H₂⁺ at a bond length of 4 in a spheroidal cavity and in an electric field: bounding the mean distance from B from both sides by a moment bootstrap

An electron moves around two fixed nuclei on the z axis: A, of charge 1, at z = −2, and B, of charge 1, at z = 2. Its distances are a from A and b from B. An electric field of 0.3 is parallel to z. A hard wall confines it to a + b ≤ 16. E is the ground-state energy. In atomic units, without the constant Coulomb energy between A and B,
  H = −∇²/2 + V, with V = −1/a − 1/b + 3z/10.
Take it as known from a trial state that E ≤ −1.719805. The trial state's other means are not bounds, however. The task is to bound the mean distance from B in the exact state, without a basis set.

The configurations are |a − b| ≤ 4 ≤ a + b ≤ 16. Let c = (a² + b² − 16)/(2ab), the cosine of the angle between the directions to A and B. Also z = (a² − b²)/8. The lowest state is unique and has no nodes, so it is a function of a and b. With Δ = ∇²,
  |∇a|² = 1, |∇b|² = 1, ∇a·∇b = c, Δa = 2/a, Δb = 2/b.
The quantity to bound is the mean of O = b. In the trial state, which comes from a large variational calculation, this mean is about 7.8 (computed).

Let ψ be the lowest state, ⟨X⟩ the mean of X with weight |ψ|², and g = ∇ ln ψ. For any function f, ⟨f(H − E)⟩ = 0, which after integrating by parts reads
  ⟨f|g|²/2 + f(V − E) − Δf/4⟩ = 0.
For any vector field Y, integrating by parts gives
  ⟨Y·g + div Y/2⟩ = 0,
where div(h∇v) = ∇h·∇v + hΔv. Here Y and ∇f must stay bounded near the charges, have no jumps, and grow at most like a power, so that no boundary term is left. The bootstrap keeps a few of these identities, forgets that they come from a wave function, and allows any probability distribution of the configuration and of g that satisfies them. The bound is the most extreme mean of any allowed distribution. An identity that this distribution already satisfies can't improve it alone. One that it violates may not either, if other distributions tie with it. To prove a bound, add the identities with multipliers, so that f and Y become sums. Completing the square in g gives
  ⟨f(V − E) − Δf/4 + div Y/2 − |Y|²/(2f)⟩ ≤ 0, provided that f ≥ 0.
As f ≥ 0, this stays true with E raised to −1.719805. Call the function in these brackets U. Then if O + U ≥ C everywhere, ⟨O⟩ ≥ C, and if O − U ≤ C everywhere, ⟨O⟩ ≤ C. “Proved” means that this was verified rigorously for all configurations by Bernstein subdivision. Proved bounds are rounded outwards. Limits are for ε → 0⁺, and a vanishing probability can still add to a mean that is large there. The distributions are rounded, so they meet even the kept identities only to within about 3% of their terms.

Each round scans a list of 26 simple identities for single additions, taking each f with its matching Y. It also looks for groups, by adding all the identities up to some degree and, if they gain, dropping the least useful in turn. It sets aside additions that gain too little, are numerically doubtful, or would bring more than 6 new identities or 14 in all. Of the rest it keeps the one with the largest estimate of ln(old gap/new gap)/(n + 1), even if another has a better bound. Here n is the number of identities added, and the gap is to the trial state's mean of O. Any other additions shown are picked afterwards, and only if their bounds are worse and don't nearly tie. The tests on the distributions also come afterwards, and play no part in the choice.

First the lower bound. Start with (1), (2) and (3):
  (1) f = 1: ⟨|g|²⟩/2 − ⟨1/a⟩ − ⟨1/b⟩ + 3⟨z⟩/10 − E = 0.
  (2) Y = ∇a: ⟨∇a·g⟩ + ⟨1/a⟩ = 0.
  (3) Y = ∇b: ⟨∇b·g⟩ + ⟨1/b⟩ = 0.
With f = 2.5 and Y = 2.5∇a + 2.7∇b, ⟨O⟩ ≥ 1.4 is proved.
The allowed distribution with the smallest ⟨O⟩ is about this one (computed), which no wave function has:
  probability 0.7 at a = 4.34, b = 0.34 (on the axis, on the side of B), with g = −∇a − 1.08∇b
  probability 0.3 at a = 0.16, b = 4.16 (on the axis, on the side of A), with g = −∇a − 1.08∇b

Round 1. Some of the candidate identities, tested on this distribution with E = −1.719805:
  (4) Y = b∇a: ⟨b∇a·g⟩ + ⟨b/a⟩ + ⟨c⟩/2 = 0.
    Here the left side is −3.09 + 7.85 + 0.50 ≈ 5.26.
  (5) Y = b∇b: ⟨b∇b·g⟩ + 3/2 = 0.
    Here the left side is −3.09 + 1.50 ≈ −1.59.
  (6) Y = a∇b: ⟨a∇b·g⟩ + ⟨a/b⟩ + ⟨c⟩/2 = 0.
    Here the left side is −6.42 + 8.95 + 0.50 ≈ 3.03.
Adding identities to those kept so far would give (computed):
  (4) and (5): ⟨O⟩ ≥ 5.4
  (5): ⟨O⟩ ≥ 3.1
  (4): ⟨O⟩ ≥ 2.6
  (6): ⟨O⟩ ≥ 1.8
Keep (4) and (5). With f = 5 and Y = (2.5 + 0.7b)∇a + (5.3 − 1.3b)∇b, ⟨O⟩ ≥ 5.4 is proved.
The allowed distribution with the smallest ⟨O⟩ is about this one (computed), which no wave function has:
  probability 0.743 at a = 0.87, b = 4.06 (on the side of A), with g = −1.07∇a − 0.0044∇b
  probability 0.24 at a = 6, b = 10 (at the wall, on the axis, on the side of A), with g = −1.9∇a + 1.54∇b
  probability 0.017 at a = 4.29, b = 0.29 (on the axis, on the side of B), with g = −0.541∇a − 0.985∇b

Round 2. Some of the candidate identities, tested on this distribution with E = −1.719805:
  (7) Y = a∇a: ⟨a∇a·g⟩ + 3/2 = 0.
    Here the left side is −1.32 + 1.50 ≈ 0.18.
  (8) f = b: ⟨b|g|²⟩/2 − ⟨1/b⟩/2 − 1 − ⟨b/a⟩ + 3⟨bz⟩/10 − E⟨b⟩ = 0.
    Here the left side is 1.89 − 0.13 − 1.00 − 3.87 − 7.54 + 9.32 ≈ −1.33.
  (9) f = a: ⟨a|g|²⟩/2 − ⟨1/a⟩/2 − 1 − ⟨a/b⟩ + 3⟨az⟩/10 − E⟨a⟩ = 0.
    Here the left side is 0.55 − 0.45 − 1.00 − 0.55 − 3.79 + 3.71 ≈ −1.53.
Adding identities to those kept so far would give (computed):
  (8): ⟨O⟩ ≥ 5.79
  (7) and (9): ⟨O⟩ ≥ 6.10
Keep (7) and (9). Leaving one of them out would give, for example (computed):
  (7) alone: no gain (meaning under about 1% of what is left to gain)
  (9) alone: ⟨O⟩ ≥ 5.77
With f = 8.2 − 0.75a and Y = (4.8 − 0.7a + 0.9b)∇a + (5.5 − 1.6b)∇b, ⟨O⟩ ≥ 6.04 is proved.

Round 3. Some of the candidate identities:
  (10) f = ab: ⟨ab|g|²⟩/2 − ⟨a/b⟩/2 − ⟨b/a⟩/2 − ⟨a⟩ − ⟨b⟩ − ⟨c⟩/2 + 3⟨abz⟩/10 − E⟨ab⟩ = 0.
  (11) Y = ab∇a: ⟨ab∇a·g⟩ + 3⟨b⟩/2 + ⟨ac⟩/2 = 0.
  (12) Y = ab∇b: ⟨ab∇b·g⟩ + 3⟨a⟩/2 + ⟨bc⟩/2 = 0.
  (13) f = b²: ⟨b²|g|²⟩/2 − 3/2 − ⟨b²/a⟩ − ⟨b⟩ + 3⟨b²z⟩/10 − E⟨b²⟩ = 0.
  (14) Y = b²∇b: ⟨b²∇b·g⟩ + 2⟨b⟩ = 0.
Adding identities to those kept so far would give (computed):
  (10), (11) and (12): ⟨O⟩ ≥ 6.40
  (8): no gain
  (6): no gain
  (11): ⟨O⟩ ≥ 6.37
  (11), (13) and (14): ⟨O⟩ ≥ 6.62
Keep (11), (13) and (14). Leaving one of them out would give, for example (computed):
  (13) and (14) alone: ⟨O⟩ ≥ 6.51
  (11) and (13) alone: ⟨O⟩ ≥ 6.37
With f = 14 − a − 0.06b² and Y = (15 − 2a − 0.4b + 0.2ab)∇a + (16 − 6.3b + 0.4b²)∇b, ⟨O⟩ ≥ 6.59 is proved.

Round 4. Some of the candidate identities:
  (15) Y = a²b∇a: ⟨a²b∇a·g⟩ + 2⟨ab⟩ + ⟨a²c⟩/2 = 0.
  (16) Y = a²∇b: ⟨a²∇b·g⟩ + ⟨a²/b⟩ + ⟨ac⟩ = 0.
Adding identities to those kept so far would give (computed):
  (6): ⟨O⟩ ≥ 6.68
  (15): ⟨O⟩ ≥ 6.91
  (16): ⟨O⟩ ≥ 6.64
Keep (15). With f = 15 − 0.3a − 0.11b² and Y = (30.9 − 4.8a − 4.4b + 1.45ab − 0.09a²b)∇a + (16 − 6.5b + 0.4b²)∇b, ⟨O⟩ ≥ 6.87 is proved.

Now the upper bound. Start with (1), (2) and (3).
These alone give nothing beyond the range of O itself (computed).

Round 1. Adding identities to those kept so far would give (computed):
  (7): no gain
  (4), (5) and (8): no gain
  (5): no gain
  (11): no gain
  (5), (9), (10) and (14): ⟨O⟩ ≤ 9.43
Keep (5), (9), (10) and (14). Leaving one of them out would give, for example (computed):
  (5), (9) and (14) alone: ⟨O⟩ ≤ 9.86
  (5), (9) and (10) alone: no gain
With f = 0.2 + 2a − 0.2ab and Y = 2.4∇a + (13 − 4.5b + 0.3b²)∇b, ⟨O⟩ ≤ 9.48 is proved.
One more round was tried, but did not end in a better proved bound.

Together, 6.87 ≤ ⟨O⟩ ≤ 9.48.